Hydrogen in a lens-shaped cavity and an electric field

Hard paraboloids keep an electron to r + z < 2 and r − z < 8, with H = −½∇² − 1/r − 0.05z, in atomic units. Enclose E, the lowest level with L_z = 0, in the 3D continuum.

Bounds are rounded outwards (lower ones down, upper ones up), as are the least and greatest ratios before they are added. Gaps come from the printed numbers.

The cavity runs from z = −4 to 1, so the free atom gives E ≥ −0.5 − 0.05.

With ξ = r + z, η = r − z and ψ = f(ξ)g(η), r(H − ε)ψ/ψ = α(ξ) + β(η) − 1, where
  αf = −ξf″ − f′ + (−0.0125ξ² − ½εξ)f,
  βg = −ηg″ − g′ + (0.0125η² − ½εη)g.
For positive f and g that vanish at the wall, min α + min β ≥ 1 proves E ≥ ε, and max α + max β ≤ 1 proves E ≤ ε, since (H − ε)ψ/ψ then has one sign (Barta). Put ξ = 2t in f and η = 8t in g, with derivatives in t from now on. When a quotient's numerator and denominator are expanded in t^j(1 − t)^(n − j), it is a weighted mean of the ratios of their coefficients.

At ε = −0.06:
  αf = −½t f″ − 0.5f′ + (0.06t − 0.05t²)f, and a finite α needs f″(1) = −f′(1),
  f = (1 − t)(71 − 33t + 7t² − t³) = 71 − 104t + 40t² − 8t³ + t⁴,
  α = (52 − 23.74t + 2.47t² + 2.07t³ − 0.41t⁴ + 0.05t⁵)/(71 − 33t + 7t² − t³),
  with ratios 52/71 ≈ 0.73239, 236.26/322 ≈ 0.73373, 427.51/585 ≈ 0.73079, 387.04/532 ≈ 0.72752, 176.18/242 ≈ 0.72802, 32.44/44 ≈ 0.73727.
  βg = −0.125t g″ − 0.125g′ + (0.24t + 0.8t²)g, and a finite β needs g″(1) = −g′(1),
  g = (1 − t)(37 − 47t + 23t² + 3t³ − 6t⁴ + 2t⁵) = 37 − 84t + 70t² − 20t³ − 9t⁴ + 8t⁵ − 2t⁶,
  β = (10.5 − 15.62t + 16.32t² − 16.08t³ + 10.12t⁴ + 0.96t⁵ − 4.32t⁶ + 1.6t⁷)/(37 − 47t + 23t² + 3t³ − 6t⁴ + 2t⁵),
  with ratios 10.5/37 ≈ 0.28378, 57.88/212 ≈ 0.27302, 143.1/518 ≈ 0.27625, 198.72/708 ≈ 0.28068, 164.1/591 ≈ 0.27766, 84.24/304 ≈ 0.27711, 25.02/90 ≈ 0.27800, 3.48/12 ≈ 0.29000.
Since 0.7275 + 0.2730 > 1, E ≥ −0.06.

At ε = −0.02:
  αf = −½t f″ − 0.5f′ + (0.02t − 0.05t²)f,
  f = (1 − t)(13 − 6t + t²) = 13 − 19t + 7t² − t³,
  α = (9.5 − 4.24t − 0.77t² + 0.32t³ − 0.05t⁴)/(13 − 6t + t²),
  with ratios 9.5/13 ≈ 0.7308, 33.76/46 ≈ 0.7339, 43.51/61 ≈ 0.7133, 24.06/36 ≈ 0.6683, 4.76/8 ≈ 0.5950.
  βg = −0.125t g″ − 0.125g′ + (0.08t + 0.8t²)g,
  g = (1 − t)(11 − 12t + 4t² + 3t³ − 3t⁴ + t⁵) = 11 − 23t + 16t² − t³ − 6t⁴ + 4t⁵ − t⁶,
  β = (2.875 − 4.245t + 3.84t² − 1.28t³ − 1.06t⁴ + 2.16t⁵ − 2.32t⁶ + 0.8t⁷)/(11 − 12t + 4t² + 3t³ − 3t⁴ + t⁵),
  with ratios 2.875/11 ≈ 0.2614, 15.88/65 ≈ 0.2443, 38.745/163 ≈ 0.2377, 54.87/228 ≈ 0.2407, 47.945/194 ≈ 0.2471, 26.4/101 ≈ 0.2614, 7.555/30 ≈ 0.2518, 0.77/4 ≈ 0.1925.
Since 0.734 + 0.262 < 1, E ≤ −0.02.

Polynomials fitted to flatten α and β do better, and are checked exactly. Numerical solutions guide the fits and each ε. The ranges are taken at ε ≈ E, and gaps are relative to the free level's binding 1/2. Degree 2 gave no enclosure.
degree | range of α | range of β | lower | upper | relative gap | seconds
3 | 0.026 | 0.045 | −0.13 | 0.00 | 0.26 | 0.2
4 | 0.0025 | 0.013 | −0.061 | −0.039 | 0.044 | 0.2
6 | 4.6e-6 | 6.7e-4 | −0.04799 | −0.04723 | 0.0015 | 0.1
8 | 6.3e-9 | 2.6e-5 | −0.047668 | −0.047638 | 6.0e-5 | 0.2
11 | 1.5e-13 | 2.8e-8 | −0.047652204 | −0.047652172 | 6.4e-8 | 0.2
α and β approach the separation constants 0.7293 and 0.2707 (uncertified).

Varying the coefficient of z:
coefficient of z | lower | upper
0.05 | −0.14405 | −0.14404
0 | −0.09328 | −0.09327
−0.05 | −0.04766 | −0.04765
−0.1 | −0.00646 | −0.00645
E is concave in that coefficient, so at −0.05 the chords give −0.913 ≤ ⟨z⟩ ≤ −0.823.